A spin glass with local fields on the square lattice, repeating every 24 sites

The infinite square lattice consists of the integer points (x, y), with metric R² = x² + y². Spins σ = ±1 have H = −Σ J σσ′ − Σ η σ, with bonds on the pairs at R² = 1. The couplings have periods (6,0) and (0,4). Counting x from 0 along each row, the rows y = 0 to 3 of a cell are abcdef, ghijkl, mnopqr, stuvwx. Two letters name a bond, which may cross into the next cell. Unless listed, J = 1 and η = 0.

Sample 1: J = −1 on dv, fl, kq, mr, qr, st; η = −1 on b, n; η = 1 on w; η = −2 on h, j, o; η = 2 on u.
Sample 2: J = −1 on gm; η = −1 on h; η = 1 on o, q; η = −2 on g, j, n; η = 2 on e, p, t.
Sample 3: J = −1 on ci, dv, qr, sx; η = 1 on h, p; η = −2 on b; η = 2 on e, o.
Sample 4: J = −1 on gh, gm, kl, op, tu; η = −1 on q, u, v; η = −2 on d, s; η = 2 on h, o.

Bound each sample's ground-state energy per cell, E₀, over all configurations of the infinite lattice.

Per cell, E = −S + 2W, where S is the sum of the strengths |J| and |η|, and W is that sum over the broken (positive) terms. A loop with a negative product of J, or a path [a…b] with a negative product of J and its two end fields, must break one of these terms. If such loops and paths are weighted so that those through each term add to at most its strength, their total weight is at most W. Those tried here repeat no letter, paths have at most 6 terms, and loops must close in the infinite lattice.

Sample 1 has S = 59. Its shortest candidate has 3 terms ([ou]), and the best weights give W ≥ 1. Breaking ou in every cell would pay for it, but gives abts no break. Allowing up to 4, 5 terms (15, 36 candidates) gives 8, 9.
The certificate puts weight 1 on [ou], cdvu, eflk, glrm, jkqp, mnts, qrxw, [btu], [jdew]. So E₀ ≥ −59 + 2·9 = −41.
Setting σ = +1 only on k, l, r breaks dv, ek, gl, jk, rx, st, u, w (a single letter is a field), so W = 9 and E₀ = −41. The shortest loops and paths proved 11% of W. A ground state can break terms with spare strength only at zero density, and here these are ab, af, ag, as, bc, bh, ci, fx, gh, hi, hn, ij, io, no, op, pv, sx, vw, h, j, n, o.

Sample 2 has S = 63. Its shortest candidates have 3 terms ([jp], [no], [nt]), and the best weights give W ≥ 3. Breaking jp, no, nt in every cell would pay for these, but gives ghnm no break. Allowing up to 4, 5 terms (17, 43 candidates) gives 6, 8.
The certificate puts weight 1 on [jp], [nt], [no], ghnm, [edj], [hbt], [efag], [glkq]. So E₀ ≥ −63 + 2·8 = −47.
Setting σ = +1 on the whole cell breaks gm, g, h, j, n, so W = 8 and E₀ = −47. The shortest loops and paths proved 38% of W.

Sample 3 has S = 56. Its shortest candidate has 3 terms ([bh]), and the best weights give W ≥ 1. Breaking bh in every cell would pay for it, but gives afxs no break. Allowing up to 4, 5 terms (9, 19 candidates) gives 5, 6.
The certificate puts weight 1 on [bh], afxs, cdji, dewv, qrxw, [btuo]. So E₀ ≥ −56 + 2·6 = −44.
Setting σ = +1 on the whole cell breaks ci, dv, qr, sx, b, so W = 6 and E₀ = −44. The shortest loops and paths proved 17% of W.

Sample 4 has S = 59. Its shortest candidate has 3 terms ([ou]), and the best weights give W ≥ 1. Breaking ou in every cell would pay for it, but gives abhg no break. Allowing up to 4, 5 terms (11, 33 candidates) gives 6, 9.
The certificate puts weight 1 on [ou], abhg, bcut, eflk, glrm, ijpo, [dcih], [hnms], [onts]. So E₀ ≥ −59 + 2·9 = −41.
Setting σ = −1 on the whole cell breaks gh, gm, kl, op, tu, h, o, so W = 9 and E₀ = −41. The shortest loops and paths proved 11% of W. Strength is spare on af, as, de, dj, dv, ew, fx, jk, kq, pq, pv, qr, qw, rx, sx, uv, vw, wx, d, q, v.

All this took 0.1 s, with the cell's loops and paths already listed.